Conserved strings in an Ising model with transverse fields on some sites on a graph of five sites and eight bonds

Each site has a spin ½ with Pauli matrices X, Y, Z, and a string is a product of these. Find the lowest eigenvalue E₀, and the next, of
  (a) H = 2Z₁Z₂ + 2Z₁Z₃ + 3Z₂Z₃ + 3Z₂Z₄ + 3Z₂Z₅ + 3Z₃Z₄ + 3Z₃Z₅ + 2Z₄Z₅ − X₂
  (b) H = −Z₁Z₂ − Z₁Z₃ − Z₂Z₃ − Z₂Z₄ − Z₂Z₅ − Z₃Z₄ − Z₃Z₅ − Z₄Z₅ − X₄
  (c) H = Z₁Z₂ + Z₁Z₃ + Z₂Z₃ + Z₂Z₄ + Z₂Z₅ + Z₃Z₄ + Z₃Z₅ + Z₄Z₅ − X₁ − 2X₄

Lower bounds are rounded down. Percentages come from the rounded numbers as printed.

(a) A sum Σ aP of mutually anticommuting strings squares to Σ a², so it is at least −√(Σ a²). Splitting the terms into such groups,
  −X₂ + 3Z₂Z₃ ≥ −√(1 + 9) = −√10
  2Z₁Z₂ + 2Z₁Z₃ + 3Z₂Z₄ + 3Z₃Z₄ + 3Z₂Z₅ + 3Z₃Z₅ + 2Z₄Z₅ ≥ −18 (term by term)
and E₀ ≥ −18 − √10 ≥ −21.1623.

The independent strings q₁ = Z₁Z₃, q₂ = Z₁Z₄ and q₃ = Z₁Z₅ commute with each other and with every term, so each can be set to ±1. Since Z₂Z₃ = q₁·Z₁Z₂, Z₂Z₄ = q₂·Z₁Z₂, Z₂Z₅ = q₃·Z₁Z₂, Z₁Z₃ = q₁, Z₃Z₄ = q₁q₂, Z₃Z₅ = q₁q₃, Z₄Z₅ = q₂q₃,
  H = 2q₁ + 3q₁q₂ + 3q₁q₃ + 2q₂q₃ + (2 + 3q₁ + 3q₂ + 3q₃)Z₁Z₂ − X₂.
Here Z₁Z₂ and X₂ anticommute. In a sector their sum is traceless, and gives a square root with either sign.

Each row is a sector. Its lowest level is the constant, if any, minus the length of each vector of coefficients.
q₁ q₂ q₃ | constant | coefficients of Z₁Z₂, X₂ | lowest level
+ + + | 10 | (11, −1) | 10 − √122 ≈ −1.045
+ + − | 0 | (5, −1) | −√26 ≈ −5.099
+ − + | 0 | (5, −1) | −√26 ≈ −5.099
+ − − | −2 | (−1, −1) | −2 − √2 ≈ −3.414
− + + | −6 | (5, −1) | −6 − √26 ≈ −11.099
− + − | −4 | (−1, −1) | −4 − √2 ≈ −5.414
− − + | −4 | (−1, −1) | −4 − √2 ≈ −5.414
− − − | 6 | (−7, −1) | 6 − 5√2 ≈ −1.071

Each choice of the q's and of the roots' signs holds two states. So E₀ = −6 − √26 ≈ −11.0990, with two states. The next level is −4 − √2, and the gap is 2 − √2 + √26 ≈ 5.6848. The first bound was 91% too low.

(b) Grouping the terms,
  −X₄ − Z₂Z₄ ≥ −√(1 + 1) = −√2
  −Z₁Z₂ − Z₁Z₃ − Z₂Z₃ − Z₃Z₄ − Z₂Z₅ − Z₃Z₅ − Z₄Z₅ ≥ −7 (term by term)
and E₀ ≥ −7 − √2 ≥ −8.4143.

The independent strings q₁ = Z₁Z₂, q₂ = Z₁Z₃ and q₃ = Z₂Z₅ commute with each other and with every term, so each can be set to ±1. Since Z₃Z₄ = q₁q₂·Z₂Z₄, Z₄Z₅ = q₃·Z₂Z₄, Z₁Z₂ = q₁, Z₁Z₃ = q₂, Z₂Z₃ = q₁q₂, Z₂Z₅ = q₃, Z₃Z₅ = q₁q₂q₃,
  H = −q₁ − q₂ − q₁q₂ − q₃ − q₁q₂q₃ + (−1 − q₁q₂ − q₃)Z₂Z₄ − X₄.
Here Z₂Z₄ and X₄ anticommute. In a sector their sum is traceless, and gives a square root with either sign.

q₁ q₂ q₃ | constant | coefficients of Z₂Z₄, X₄ | lowest level
+ + + | −5 | (−3, −1) | −5 − √10 ≈ −8.162
+ + − | −1 | (−1, −1) | −1 − √2 ≈ −2.414
+ − + | 1 | (−1, −1) | 1 − √2 ≈ −0.414
+ − − | 1 | (1, −1) | 1 − √2 ≈ −0.414
− + + | 1 | (−1, −1) | 1 − √2 ≈ −0.414
− + − | 1 | (1, −1) | 1 − √2 ≈ −0.414
− − + | −1 | (−3, −1) | −1 − √10 ≈ −4.162
− − − | 3 | (−1, −1) | 3 − √2 ≈ 1.586

Each choice of the q's and of the roots' signs holds two states. So E₀ = −5 − √10 ≈ −8.1623, with two states. The next level is −1 − √10, and the gap is 4. The first bound was 3.1% too low.

(c) Grouping the terms,
  −X₁ + Z₁Z₂ ≥ −√(1 + 1) = −√2
  −2X₄ + Z₂Z₄ ≥ −√(4 + 1) = −√5
  Z₁Z₃ + Z₂Z₃ + Z₃Z₄ + Z₂Z₅ + Z₃Z₅ + Z₄Z₅ ≥ −6 (term by term)
and E₀ ≥ −6 − √2 − √5 ≥ −9.6503.

The independent strings q₁ = Z₂Z₃ and q₂ = Z₂Z₅ commute with each other and with every term, so each can be set to ±1. Since Z₁Z₃ = q₁·Z₁Z₂, Z₃Z₄ = q₁·Z₂Z₄, Z₄Z₅ = q₂·Z₂Z₄, Z₂Z₃ = q₁, Z₂Z₅ = q₂, Z₃Z₅ = q₁q₂,
  H = q₁ + q₂ + q₁q₂ + (1 + q₁)Z₁Z₂ − X₁ + (1 + q₁ + q₂)Z₂Z₄ − 2X₄.
Here Z₁Z₂ and X₁ anticommute, and Z₂Z₄ and X₄ anticommute, while the two groups commute. In a sector both groups and their product are traceless, so each gives a square root with either sign.

q₁ q₂ | constant | coefficients of Z₁Z₂, X₁ | coefficients of Z₂Z₄, X₄ | lowest level
+ + | 3 | (2, −1) | (3, −2) | 3 − √5 − √13 ≈ −2.842
+ − | −1 | (2, −1) | (1, −2) | −1 − 2√5 ≈ −5.472
− + | −1 | (0, −1) | (1, −2) | −2 − √5 ≈ −4.236
− − | −1 | (0, −1) | (−1, −2) | −2 − √5 ≈ −4.236

Each choice of the q's and of the roots' signs holds two states. So E₀ = −1 − 2√5 ≈ −5.4721, with two states. The next level is −2 − √5, and the gap is −1 + √5 ≈ 1.2361. The first bound was 76% too low.